Boundary terms in a cluster bound for the spinless model with two repulsions on the chain at n = 1/2

Spinless fermions move on an infinite one-dimensional lattice. The bonds are of two types:
  α: j–(j+1), with t = 1, V = 3
  β (farther pairs): j–(j+2), with t = 0, V = 1.5
Each site has four bonds.

  H = Σ_bonds [−t T_ij + V q_i q_j],

with T_ij = c†_i c_j + h.c. and q_i = n_i − ½. There are n = 1/2 fermions per site, and e is the ground-state energy per site.

Take 7 consecutive sites, numbered 1 to 7. Which equalities between the means of equivalent operators raise its lower bound on e most, starting from equal weights?

Bounds are rounded outwards (lower ones down, upper ones up). Gaps and percentages come from the printed numbers.

Averaging a ground state over the lattice's symmetries keeps its energy and gives equivalent terms equal means. So if a cluster operator h has the same total coefficient, for each type of term, as one cell of H, then e = ⟨h⟩, which is at least the lowest level λ of h over all sectors of particle number. Particle–hole symmetry makes a chemical potential unnecessary. A cluster's means refer to the lowest state of h, or to a mixture if there are several. The cluster has the bonds α 12 23 34 45 56 67, β 13 24 35 46 57. Equal weights give
  h = −(1/6)(T_12 + T_23 + T_34 + T_45 + T_56 + T_67) + 0.5(q_1 q_2 + q_2 q_3 + q_3 q_4 + q_4 q_5 + q_5 q_6 + q_6 q_7) + 0.3(q_1 q_3 + q_2 q_4 + q_3 q_5 + q_4 q_6 + q_5 q_7),
and e ≥ −1.0419. The largest sector has 35 states. Some of the means that should agree are (uncertified)
  T_12 0.859, T_23 0.451, T_34 0.656;
  q_1 q_2 −0.198, q_2 q_3 −0.066, q_3 q_4 −0.127;
  q_1 q_3 0.015, q_2 q_4 −0.016, q_3 q_5 0.014.

Upper bounds come from trial states. Uncorrelated sites, filled at random, have energy 0. A Hartree–Fock state with about equal densities on all sites gives e ≤ −0.9527. Matrix-product states of bond dimension 16 and 40 give e ≤ −0.9679 and −0.9681. A gap is the distance from a lower bound to −0.9681, relative to the energy 0.9681 gained over the uncorrelated sites.

If operators F and G are equivalent in the lattice, a multiple of F − G may be added to h, and the best one forces ⟨F⟩ = ⟨G⟩. Below, operators are averaged over the permutations generated by (1 7)(2 6)(3 5). For the five types of operator whose means disagree most, among simple ones on up to three orbitals, imposing just the most violated relation gives
  T_12 − T_23, with mean 0.408: e ≥ −1.0095;
  q_2 q_3 − q_1 q_2, with mean 0.132: e ≥ −1.0062;
  T_25 − T_14, with mean 0.070: e ≥ −1.0406;
  q_3 T_24 − q_4 T_35, with mean 0.061: e ≥ −1.0353;
  q_1 T_24 − q_3 T_46, with mean 0.038: e ≥ −1.0401.
Each step below makes such trials and keeps the best, reoptimizing all coefficients.
step | F | G | ⟨F⟩, ⟨G⟩ before | both after | lower bound | its rise as a share of the starting gap
1 | q_2 q_3 | q_1 q_2 | −0.066, −0.198 | −0.132 | −1.0062 | 48%
2 | T_25 | T_14 | −0.157, −0.331 | −0.236 | −0.9971 | 12%
3 | q_3 T_46 | q_2 T_35 | 0.102, 0.084 | 0.093 | −0.9958 | 1.8%
4 | q_1 T_46 | q_2 T_57 | 0.055, 0.034 | 0.040 | −0.9952 | 0.8%
5 | q_1 q_4 | q_2 q_5 | −0.012, −0.018 | −0.017 | −0.9950 | 0.3%
6 | q_3 T_26 | q_4 T_15 | 0.077, 0.073 | 0.075 | −0.9948 | 0.3%

Steps 2, 3, 4, 5 and 6 bring in operators that h did not contain. Rounded to three decimals, the final certificate adds to h
  0.711(q_2 q_3 − q_1 q_2) + 0.144(T_25 − T_14) + 0.283(q_3 T_46 − q_2 T_35) + 0.094(q_1 T_46 − q_2 T_57) + 0.093(q_1 q_4 − q_2 q_5) + 0.071(q_3 T_26 − q_4 T_15).
With 0, 1, 2, … fermions the lowest levels are about 1.12, −0.07, −0.90, −0.995, −0.995, −0.90, −0.07, 1.12. The proved minimum gives e ≥ −0.9948.

Optimizing the weights of H's terms imposes 6 relations and gives −0.9951. Whole families add to that:
family | more relations | lower bound | share of that gap closed
+ q_k T_ij | 12 | −0.9946 | 1.9%
+ q_i q_j | 2 | −0.9947 | 1.5%
+ the families on up to two orbitals together | 3 | −0.9947 | 1.5%
+ the families on up to three orbitals together | 15 | −0.9946 | 1.9%
The single families' largest mismatches at the optimized weights are q_1 T_46 0.045 against q_2 T_57 0.038; q_2 q_6 0.016 against q_1 q_5 0.011.
The family T_ij, with one relation, gains next to nothing alone and has no row. The last row took <0.1 s from a warm start, and the six chosen relations reach 99.6% of its gain over their starting point.

The gap 0.0265 of the best bound splits among the terms of H by the difference of their uncertified means:
term | coefficient per site | mean in the bound | in the best trial state | part of the gap
T_ij on α bonds | −1 | 0.64063 | 0.62019 | 0.0204
q_i q_j on α bonds | 3 | −0.12354 | −0.12126 | 0.0068
q_i q_j on β bonds | 1.5 | 0.01114 | 0.01055 | −0.0009
These approximate parts add up to 0.0263.

Result: −0.9946 ≤ e ≤ −0.9681, a gap of 2.7%. The lower bound comes from adding the family q_k T_ij, by a separate certificate that is not shown. The best mean-field energy found, −0.9527, is too high by 0.0154 to 0.0419.